Weighted clusters for the transverse-field Ising ferromagnet on the anisotropic kagome lattice, J = (−1, −0.6), h = 1.5

Spins 1/2 with Pauli matrices X, Y, Z sit on the infinite anisotropic kagome lattice. Its 2D cell has three sites (A, B1, B2), and B1(0,1) is B1 shifted by (0,1) cells. Each cell's six bonds form two symmetry classes:
class 1, J₁ = −1: A–B1, A–B1(0,1), A–B2, A–B2(−1,1) (making a connected net)
class 2, J₂ = −0.6: B1–B2, B1–B2(−1,0) (making chains)
H = Σ J ZᵢZⱼ − h Σ Xᵢ counts each bond once, with h = 1.5. Bound the ground-state energy per site, e.

Bounds are rounded outwards (lower ones down, upper ones up). Gaps and percentages come from the printed numbers.

Let z₁, z₂ be the means of ⟨ZZ⟩ over each class and x(A), x(B) those of ⟨X⟩ over each letter's sites. Then e = −(4/3)z₁ − 0.4 z₂ − 0.5 x(A) − x(B). A site's X term anticommutes with its half of its bonds, of norm 2 at an A site and 1.6 at a B site. Their squares add, so e ≥ −(1/3)√(1.5² + 2²) − (2/3)√(1.5² + 1.6²) ≥ −2.2955.

Any state bounds e from above. These repeat a unit along the given cell vectors, perhaps with commuting or disjoint gates on top, so that interval arithmetic can evaluate them on the infinite lattice.
optimized unit | repeated by | e ≤
three unentangled spins | (1,0) (0,1) | −2.0605
three spins with 6 commuting gates exp(−iθSᶻSᶻ), one a bond, in local axes | (1,0) (0,1) | −2.0658
one 12-site cluster | (2,0) (0,2) | −2.0647
one 15-site cluster joined by three 4-site gates | (2,−3) (1,1) | −2.0662

For Anderson's cluster bound, spread one cell's total couplings, −4 for z₁, −1.2 for z₂, −1.5 for x(A) and −3 for x(B), over the matching terms in a cluster, to make an operator W. Averaged over its symmetry copies, ⟨W⟩ = 3e in the ground state, so e ≥ λ/3 for its lowest eigenvalue λ. The weights can be tuned, and other terms added with weights that cancel over equivalent places, since neither changes that average. These are six of 50 clusters tried with tuned weights, each the best trade-off of bound and simplicity in its size range, except II, picked as a weaker contrast:
I, B1 with its four neighbours: B1, A, A(0,−1), B2, B2(−1,0)
II, a hexagon: A, B2, B1(1,0), A(1,0), B2(0,1), B1(0,1)
III, B1 with its four neighbours and two further sites: B1, A, A(0,−1), B2, B2(−1,0), B1(0,1), B1(0,−1)
IV, A with its four neighbours and four further sites: A, B1, B2, B1(0,1), B2(−1,1), B1(1,0), B2(−1,0), B2(0,1), B1(−1,1)
V, A with its four neighbours and six further sites: A, B1, B2, B1(0,1), B2(−1,1), B1(1,0), B2(−1,0), B2(0,1), B1(−1,1), A(1,0), A(−1,0)
VI, A with its four neighbours and eight further sites: A, B1, B2, B1(0,1), B2(−1,1), B1(1,0), B2(−1,0), B2(0,1), B1(−1,1), A(0,1), A(0,−1), A(1,−1), A(−1,1)

The table has certified lower bounds on e, with the number of free weights in brackets. The gap is from a row's best bound to the best trial state's energy, relative to that energy's magnitude, 2.0662.
cluster | sites | bonds by class | equal weights | tuned weights | added pair terms | added three-site terms | gap | seconds
I | 5 | 4+2 | −2.1212 | −2.0928 (2) | −2.0927 (4) | −2.0926 (6) | 1.3% | <0.1
II | 6 | 4+2 | −2.0996 | none free | none free | none free | 1.6% | <0.1
III | 7 | 6+2 | −2.1282 | −2.0769 (4) | −2.0754 (8) | −2.0754 (14) | 0.45% | 0.2
IV | 9 | 4+6 | −2.2065 | −2.0725 (2) | −2.0706 (7) | −2.0705 (16) | 0.21% | 0.5
V | 11 | 8+6 | −2.0988 | −2.0710 (4) | −2.0692 (14) | −2.0691 (54) | 0.14% | 5
VI | 13 | 12+6 | −2.1063 | −2.0680 (5) | −2.0669 (20) | not run | 0.034% | 9
On VI, tuned weights close 96% of the gap from −2.1063 and added pair terms 2.7%. The 5 sites of I beat the 6 of II by 0.007.

Number the sites of IV from 1 to 9. Each row's terms share its weight evenly.
for | terms | equal weight | mean in a ground state of that W | tuned weight
z₁ | 1–2, 1–3, 1–4, 1–5 | −4 | 0.873 | −4
z₂ | 2–3, 4–5 | −0.4 | 0.889 | −0.4
z₂ | 2–7, 3–6, 4–8, 5–9 | −0.8 | 0.427 | −0.8
x(A) | 1 | −1.5 | 0.384 | −1.5
x(B) | 2, 3, 4, 5 | −1.5 | 0.338 | −2.7
x(B) | 6, 7, 8, 9 | −1.5 | 0.898 | −0.3
Equal weights let x(B) be 0.338 on site 2 but 0.898 on the equivalent site 6. Tuning gives these two terms the weights −0.68 and −0.075, and both means become 0.501 in a mixture of the tuned W's lowest states. With these rounded weights, interval Cholesky factorization proves W ≥ −6.2183, so e ≥ −2.0728. The table's −2.0725 comes from a separate certificate, with the weights tuned to seven decimals.

The best lower bound is the table's entry for VI with added pair terms, whose certificate isn't printed. So −2.0669 ≤ e ≤ −2.0662. Quantum Monte Carlo on 972 sites at temperature 1/10 gives an uncertified −2.0658 ± 0.0005, which is 0.0004 above the upper bound, but within its error of it.

Retuning cluster V, without added terms, at other values of h gives these bounds, beside its uncertified means:
h | e ≥ | z₁ | z₂ | x(A) | x(B)
0 | −1.7334 | 1.00 | 1.00 | 0.00 | 0.00
0.5 | −1.7699 | 0.98 | 0.98 | 0.13 | 0.16
1 | −1.8806 | 0.92 | 0.90 | 0.26 | 0.32
2 | −2.3611 | 0.58 | 0.50 | 0.64 | 0.72
2.5 | −2.7543 | 0.38 | 0.28 | 0.80 | 0.88
3.5 | −3.6647 | 0.23 | 0.14 | 0.91 | 0.96
Used as a trial state at another h, the original ground state has energy e + (−(1/3)x(A) − (2/3)x(B))(h − 1.5), which can't be below that row's bound. Since e ≤ −2.0662, h = 2 gives (1/3)x(A) + (2/3)x(B) ≤ (−2.3611 + 2.0662)/(−0.5) ≤ 0.590 and h = 1 gives (1/3)x(A) + (2/3)x(B) ≥ (−1.8806 + 2.0662)/0.5 ≥ 0.371.